An angle-dependent inverse-square term in two dimensions

(a) In polar coordinates in two dimensions, let K = −∇² + 4r² + V(θ)/r² with V = 3 + cos θ − (1/4) cos 2θ (ħ²/2m = 1). Decide whether K is bounded below, and if so enclose its lowest energy E₀.
(b) As in (a), with V = 3 + cos θ − cos 2θ.
(c) As in (a), with V = 4 + cos θ − 2 cos 2θ.

Bounds are rounded outwards (lower ones down, upper ones up). Gaps and percentages come from the rounded numbers as printed.

(a) Let Λ be the lowest level of the angular operator H = −d²/dθ² + V. The radial problem has Λ/r², so by Hardy's inequality K is bounded below if Λ > 0, and not if Λ < 0. The ground state of H has no node, so work among states even in θ. With c = cos θ ∈ [−1, 1], V = −c²/2 + c + 13/4.

For real W(θ), integrating ‖ψ′ + Wψ‖² by parts gives H = A†A + U, with A = d/dθ + W and U = V + W′ − W². As A†A ≥ 0, Λ ≥ inf U, and a number lies under U if the difference can be written with no negative term. With W = a sin θ, U = (a² − 1/2)c² + (a + 1)c + 13/4 − a², and inf U is largest near a = −0.798. For W = −(4/5) sin θ,
  W′ = −4c/5 and W² = 16/25 − 16c²/25
  U = 7c²/50 + c/5 + 261/100
  U − 1777/700 = 7c²/50 + c/5 + 1/14 = (7/50)(c + 5/7)² ≥ 0
so Λ ≥ 1777/700 > 2.538.

Take ψ = 1 − c + c²/3, so that ψ′ = (1 − 2c/3) sin θ. Averaging over the normalized measure, ⟨cⁿ⁺²⟩/⟨cⁿ⟩ = (n + 1)/(n + 2) and odd moments vanish, so ⟨c²⟩ = 1/2, ⟨c⁴⟩ = 3/8 and ⟨c⁶⟩ = 5/16. Then
  norm = ⟨c⁴/9 − 2c³/3 + 5c²/3 − 2c + 1⟩ = 1/24 + 5/6 + 1 = 15/8
  kinetic = ⟨−4c⁴/9 + 4c³/3 − 5c²/9 − 4c/3 + 1⟩ = −1/6 − 5/18 + 1 = 5/9
  potential = ⟨−c⁶/18 + 4c⁵/9 − 41c⁴/36 + c³/2 + 35c²/12 − 11c/2 + 13/4⟩ = −5/288 − 41/96 + 35/24 + 13/4 = 307/72
and Λ ≤ (5/9 + 307/72)/(15/8) = 347/135 < 2.571.

So K is bounded below. Its Friedrichs extension has E₀ = 4(1 + √Λ), which increases with Λ: E₀ ≥ 4(1 + √(1777/700)) = 4 + 2√12439/35 > 10.373 and E₀ ≤ 4(1 + √(347/135)) = 4 + 4√5205/45 < 10.413.

So 10.373 ≤ E₀ ≤ 10.413, a gap of 0.38% of E₀ itself. Numerically (uncertified) E₀ ≈ 10.4105. On the same scale the lower bound misses it by 0.36%, and the upper by 0.024%.

(b) With c = cos θ ∈ [−1, 1], V = −2c² + c + 4.

With W = (bc + a) sin θ, U = b²c⁴ + 2abc³ + (a² − b² + 2b − 2)c² + (−2ab + a + 1)c − a² − b + 4, and inf U is largest near a = −1.02 and b = 0.273. For W = (5c/16 − 1) sin θ,
  W′ = 5c²/8 − c − 5/16 and W² = −25c⁴/256 + 5c³/8 − 231c²/256 − 5c/8 + 1
  U = 25c⁴/256 − 5c³/8 − 121c²/256 + 5c/8 + 43/16
  U − 179/80 = (c + 4/5)²[(1 − c)(175/256 − 25c/256) + 5/256] + 3c²/256 ≥ 0
so Λ ≥ 179/80 > 2.237.

Take ψ = 1 − 3c/2 + c², so that ψ′ = (3/2 − 2c) sin θ. Averaging over the normalized measure, ⟨cⁿ⁺²⟩/⟨cⁿ⟩ = (n + 1)/(n + 2) and odd moments vanish, so ⟨c²⟩ = 1/2, ⟨c⁴⟩ = 3/8 and ⟨c⁶⟩ = 5/16. Then
  norm = ⟨c⁴ − 3c³ + 17c²/4 − 3c + 1⟩ = 3/8 + 17/8 + 1 = 7/2
  kinetic = ⟨−4c⁴ + 6c³ + 7c²/4 − 6c + 9/4⟩ = −3/2 + 7/8 + 9/4 = 13/8
  potential = ⟨−2c⁶ + 7c⁵ − 15c⁴/2 − 7c³/4 + 12c² − 11c + 4⟩ = −5/8 − 45/16 + 6 + 4 = 105/16
and Λ ≤ (13/8 + 105/16)/(7/2) = 131/56 < 2.340.

So K is bounded below. Its Friedrichs extension has E₀ = 4(1 + √Λ), which increases with Λ: E₀ ≥ 4(1 + √(179/80)) = 4 + √895/5 > 9.983 and E₀ ≤ 4(1 + √(131/56)) = 4 + √1834/7 < 10.118.

So 9.983 ≤ E₀ ≤ 10.118, a gap of 1.3% of E₀ itself. Numerically (uncertified) E₀ ≈ 10.0973. On the same scale the lower bound misses it by 1.1%, and the upper by 0.21%.

(c) With c = cos θ ∈ [−1, 1], V = −4c² + c + 6.

With W = (bc + a) sin θ, U = b²c⁴ + 2abc³ + (a² − b² + 2b − 4)c² + (−2ab + a + 1)c − a² − b + 6, and inf U is largest near a = −1.04 and b = 0.734. For W = (5c/6 − 1) sin θ,
  W′ = 5c²/3 − c − 5/6 and W² = −25c⁴/36 + 5c³/3 − 11c²/36 − 5c/3 + 1
  U = 25c⁴/36 − 5c³/3 − 73c²/36 + 5c/3 + 25/6
  U − 575/216 = (c + 5/6)²[(1 − c)(115/54 − 25c/36) + 35/1296] + (13/324)(c + 5/12)² ≥ 0
so Λ ≥ 575/216 > 2.66.

Take ψ = 1 − 2c + 2c², so that ψ′ = (2 − 4c) sin θ. Averaging over the normalized measure, ⟨cⁿ⁺²⟩/⟨cⁿ⟩ = (n + 1)/(n + 2) and odd moments vanish, so ⟨c²⟩ = 1/2, ⟨c⁴⟩ = 3/8 and ⟨c⁶⟩ = 5/16. Then
  norm = ⟨4c⁴ − 8c³ + 8c² − 4c + 1⟩ = 3/2 + 4 + 1 = 13/2
  kinetic = ⟨−16c⁴ + 16c³ + 12c² − 16c + 4⟩ = −6 + 6 + 4 = 4
  potential = ⟨−16c⁶ + 36c⁵ − 16c⁴ − 24c³ + 40c² − 23c + 6⟩ = −5 − 6 + 20 + 6 = 15
and Λ ≤ (4 + 15)/(13/2) = 38/13 < 2.93.

So K is bounded below. Its Friedrichs extension has E₀ = 4(1 + √Λ), which increases with Λ: E₀ ≥ 4(1 + √(575/216)) = 4 + 5√138/9 > 10.52 and E₀ ≤ 4(1 + √(38/13)) = 4 + 4√494/13 < 10.84.

So 10.52 ≤ E₀ ≤ 10.84, a gap of 3.0% of E₀ itself. Numerically (uncertified) E₀ ≈ 10.756. On the same scale the lower bound misses it by 2.2%, and the upper by 0.78%.